Barta's bound for the Heisenberg model on a 15-site fragment of the simple cubic lattice

For 15 spins 1/2, H = Σ Sᵢ·Sⱼ over 22 bonds: 1–2, 1–7, 2–10, 3–4, 3–6, 4–5, 4–7, 5–8, 6–7, 6–9, 7–8, 7–10, 7–12, 8–11, 9–10, 9–13, 10–11, 10–14, 11–15, 12–14, 13–14, 14–15. Bound the lowest energy E with total Sᶻ = 1/2, and the step from E to the lowest energy with Sᶻ = 3/2.

Bounds are rounded outwards (lower ones down, upper ones up) unless marked “about”. Errors and the step's range come from the printed bounds.

Rotating the sublattice {2,3,5,7,9,11,14} by π about z (Marshall) makes every exchange element −1/2, so E ≥ min Hψ/ψ for any ψ > 0 on the 6435 configurations with 7 spins down. By Lieb–Mattis the ground state has spin (8 − 7)/2 = 1/2, so E is its energy. If a counts antiparallel bonds, ψ = 1 has Hψ/ψ = 5.5 − a. As a is at most 22 and averages 22×2×7×8/(15×14) = 176/15, −16.5 ≤ E ≤ −6.233.

Take ψ = tᵃ with t = 1.24. Exchanging an antiparallel bond's spins adds −½t^(the change in a) to the diagonal energy. The worst configuration at each a:
a | configurations | down spins of the worst | Hψ/ψ
22 | 1 | {2,3,5,7,9,11,14} | −5.5 − ½(t⁻² + 6t⁻³ + 5t⁻⁴ + t⁻⁵ + 4t⁻⁶ + 4t⁻⁷ + t⁻⁹) ≥ −9.693
20 | 5 | {1,3,5,7,9,11,14} | −4.5 − ½(t² + 6t⁻³ + 8t⁻⁴ + 5t⁻⁵) ≥ −9.387
19 | 9 | {2,3,5,7,11,13,14} | −4 − ½(t³ + t⁻¹ + 3t⁻² + 6t⁻³ + 2t⁻⁴ + t⁻⁵ + 2t⁻⁶ + 3t⁻⁷) ≥ −9.107
18 | 30 | {2,5,6,7,11,13,14} | −3.5 − ½(2t + 1 + t⁻¹ + 3t⁻² + 5t⁻³ + 4t⁻⁴ + 2t⁻⁵) ≥ −9.118
17 | 67 | {2,4,6,7,11,13,14} | −3 − ½(2t + 1 + 3t⁻¹ + 6t⁻² + 4t⁻³ + t⁻⁴) ≥ −9.162
16 | 172 | {1,3,5,9,11,12,14} | −2.5 − ½(t⁴ + t² + 1 + 5t⁻¹ + 6t⁻² + 2t⁻³) ≥ −9.443
15 | 348 | {1,3,5,9,10,11,14} | −2 − ½(t⁵ + t² + t + 3 + 6t⁻¹ + 3t⁻²) ≥ −9.750
14 | 603 | {1,4,6,7,10,11,13} | −1.5 − ½(t⁴ + t³ + 3t + 3 + 3t⁻¹ + 2t⁻² + t⁻³) ≥ −9.118
13 | 1006 | {2,3,5,9,10,11,14} | −1 − ½(t⁹ + t² + 3 + 6t⁻¹ + 2t⁻²) ≥ −9.805
12 | 1171 | {1,6,7,8,12,13,15} | −0.5 − ½(t⁷ + t⁵ + t² + 2t + 3 + 2t⁻¹ + 2t⁻²) ≥ −9.186
11 | 1153 | {1,6,7,8,11,12,13} | −½(2t⁵ + t³ + 3t² + 2t + 2 + t⁻¹) ≥ −8.835
10 | 958 | {4,6…11} | 0.5 − ½(t⁵ + 2t⁴ + 3t³ + 2t + 2t⁻¹) ≥ −8.237
9 | 567 | {6…12} | 1 − ½(t⁵ + t⁴ + 6t³ + t²) ≥ −8.137
8 | 235 | {1,4,5,7,8,12,13} | 1.5 − ½(t⁷ + t⁵ + t⁴ + t³ + 2t² + t + 1) ≥ −7.013
7 | 86 | {3,4,5,12,13,14,15} | 2 − ½(t⁷ + t⁵ + t⁴ + 4t³) ≥ −6.716
6 | 20 | {1,2,3,4,6,7,12} | 2.5 − ½(2t⁵ + 2t⁴ + 2t³) ≥ −4.703
5 | 4 | {2,9,10,11,13,14,15} | 3 − ½(t⁹ + 3t⁴ + t²) ≥ −4.781
So E ≥ −9.805. Raising t worsens the row a = 13, and lowering it a = 22. Numerically, those values of a hold 9.4% and 13% of the true state's weight.

For comparison, H is the sum of the stars of 2, 3, 4 and 6 bonds around {2,3,5,7,9,11,14}, with the minima −(2 + 2)/4, −(3 + 2)/4, −(4 + 2)/4 and −(6 + 2)/4, so E ≥ −3×1 − 2×1.25 − 1.5 − 2 = −9.

The eigenvector certifies −8.19091 ≤ E ≤ −8.19090. Barta's and Rayleigh's bounds, each optimized, with parameters counted after symmetry and errors relative to that upper end:
  tᵃ (1 parameter): −9.737 (19%) and −7.772 (5.1%)
  a factor per bond and site (25 parameters, 0.2 s): −8.893 (8.6%) and −8.032 (1.9%)
  + pairs at distance 2 (50 parameters, 0.7 s): −8.657 (5.7%) and −8.108 (1.0%)
  + all pairs (64 parameters, 1 s): −8.575 (4.7%) and −8.133 (0.71%)
Rayleigh's best t is about 1.360, and at its unrounded value Barta's bound is about −14.1.

With 6 spins down, such functions give [−8.039, −7.555]. So by them alone the step lies between −8.039 + 8.133 = 0.094 and −7.555 + 8.575 = 1.02. That sector's eigenvector certifies [−7.60026, −7.60025], and the two eigenvectors narrow the difference to [0.59064, 0.59066].